Casimir inequalities for a spin-½ Heisenberg strip with four sites, two triangles and one square per cell

Each cell n ∈ ℤ has spins aₙ, bₙ, cₙ and dₙ of length ½ (ħ = 1), and

H = Σₙ [aₙ·bₙ + cₙ·dₙ + aₙ·cₙ + bₙ·dₙ + bₙ·cₙ + cₙ·aₙ₊₁ + dₙ·bₙ₊₁].

Bound the ground-state energy per cell, e, in exact rationals by adding angular momenta.

Bounds and percentage ranges are rounded outwards (lower ends down, upper ends up). The gap and percentages come from the printed bounds.

Averaged over n, let x = ⟨aₙ·bₙ + cₙ·dₙ⟩/2, y = ⟨aₙ·cₙ + bₙ·dₙ⟩/2, z = ⟨bₙ·cₙ⟩ and u = ⟨cₙ·aₙ₊₁ + dₙ·bₙ₊₁⟩/2, so that e = 2x + 2y + z + 2u. A block here is two groups of spins, with one coupling inside each and one between them. The pairs in a group of total length A add up to [A(A + 1) − Σs(s + 1)]/2, and groups of lengths A ≥ B have a scalar product in [−B(A + 1), AB]. A block's lowest level, averaged over its images under the lattice's symmetries, is a linear inequality on the means, and a linear program combines these.

Single bonds give x ≥ −3/4, y ≥ −3/4, z ≥ −3/4 and u ≥ −3/4, so e ≥ −3/2 − 3/2 − 3/4 − 3/2 = −21/4 = −5.25.

Blocks of three spins:
- (a₁ + b₁ + c₁)² ≥ 3/4 (spin ½ or more) puts its three pairs' sum at or above (3/4 − 3×3/4)/2, so x + y + z ≥ −3/4 (the last optimum had −9/4).
- c₁·(d₁ + a₂) ≥ −½×(1 + 1), so x + u ≥ −1 (was −3/2).
- c₁·(a₁ + a₂) ≥ −½×(1 + 1), so y + u ≥ −1 (was −3/2).
Then e = (x + y + z) + (x + u) + (y + u) ≥ −3/4 − 1 − 1 = −11/4 = −2.75. An optimal point is x = −1/4, y = −1/4, z = −1/4, u = −3/4. Such blocks of four, five or six gain nothing in x, y, z and u alone.

Bring in the uncoupled p = ⟨cₙ·bₙ₊₁⟩ and q = ⟨bₙ·bₙ₊₁ + cₙ·cₙ₊₁⟩/2, which must cancel in the end:
- With b₁ + c₁ + b₂ of length ½ or 3/2, 3 d₁·(b₁ + c₁ + b₂) + b₁·c₁ + b₁·b₂ + c₁·b₂ is at least −9/4 − 3/4 = −3 or −15/4 + 3/4 = −3, so 3x + 3y + z + 3u + p + q ≥ −3.
- With b₁ + c₁ of length 0 or 1, −2 b₂·(b₁ + c₁) + b₁·c₁ is at least 0 − 3/4 = −3/4 or −1 + 1/4 = −3/4, so z − 2p − 2q ≥ −3/4.
Then e = (2/3)(3x + 3y + z + 3u + p + q) + (1/3)(z − 2p − 2q) ≥ −2 − 1/4 = −9/4 = −2.25. An optimal point is x = −1/4, y = −1/12, z = −5/12, u = −7/12, p = 1/12, q = 1/12.

All two-group blocks of up to six among seven consecutive spins (ordered a₁, b₁, c₁, d₁, a₂, …), with 15 unknowns, stay at −9/4. The uncoupled p and q were picked with hindsight, by trying subsets of the means in this program's certificate.

From above, take products of blocks in which two groups at full length are coupled to their least total spin. The projection theorem gives the moments, and a bond between blocks has their product. Periods of 1 and 2 cells were searched.
- Single spins, repeated every cell: point a₁, d₁ up and b₁, c₁ down. Then x = −1/4, y = −1/4, z = 1/4 and u = −1/4, so e ≤ −5/4 = −1.25.
- Pairs, repeated every cell: couple a₁ with b₁ to a singlet, so that ⟨a₁·b₁⟩ = −3/4; likewise c₁ with d₁. Then x = −3/4, y = 0, z = 0 and u = 0, so e ≤ −3/2 = −1.5.
- Up to four spins, repeated every cell: couple c₁ + b₂ (spin 1) with d₁ + a₂ (spin 1) to a singlet, so that, for example, ⟨c₁·d₁⟩ = −1/2. Then x = −1/2, y = 0, z = 0 and u = −1/2, so e ≤ −2.

Numerically, weighted clusters of 13 spins certify e ≥ −2.1411 (1 s for the best cluster tried), and a matrix-product state of bond dimension 32 certifies e ≤ −2.1316 (0.7 s). The gap between the rational bounds −9/4 and −2 is 0.250, about 12% of |e| ≈ 2.1316. By the numerical bounds, the rational lower bound's own error is 43 to 48% of that gap.

The matrix-product state has x = −0.447, y = −0.233, z = 0.123, u = −0.447, p = 0.236 and q = 0.111 (uncertified). Its excess over −9/4 is the sum of each inequality's slack times its multiplier:

inequality | slack | multiplier | product
3x + 3y + z + 3u + p + q ≥ −3 | 0.089 | 2/3 | 0.059
z − 2p − 2q ≥ −3/4 | 0.179 | 1/3 | 0.060

These products, from the rounded means, add up to 0.119.

With coupling J on the u bonds, e = 2x + 2y + z + 2Ju. Keep to coupled pairs. Other blocks then matter too:
- a₁·(b₁ + c₁) ≥ −½×(1 + 1), so x + y ≥ −1.
- c₁·(a₁ + d₁ + a₂) ≥ −½×(3/2 + 1), so x + y + u ≥ −5/4.

J | optimal x, y, z, u | e ≥
0 to 1/2 | −3/4, −1/4, 1/4, −1/4 | −7/4 − (1/2)J
1/2 to 4 | −1/4, −1/4, −1/4, −3/4 | −5/4 − (3/2)J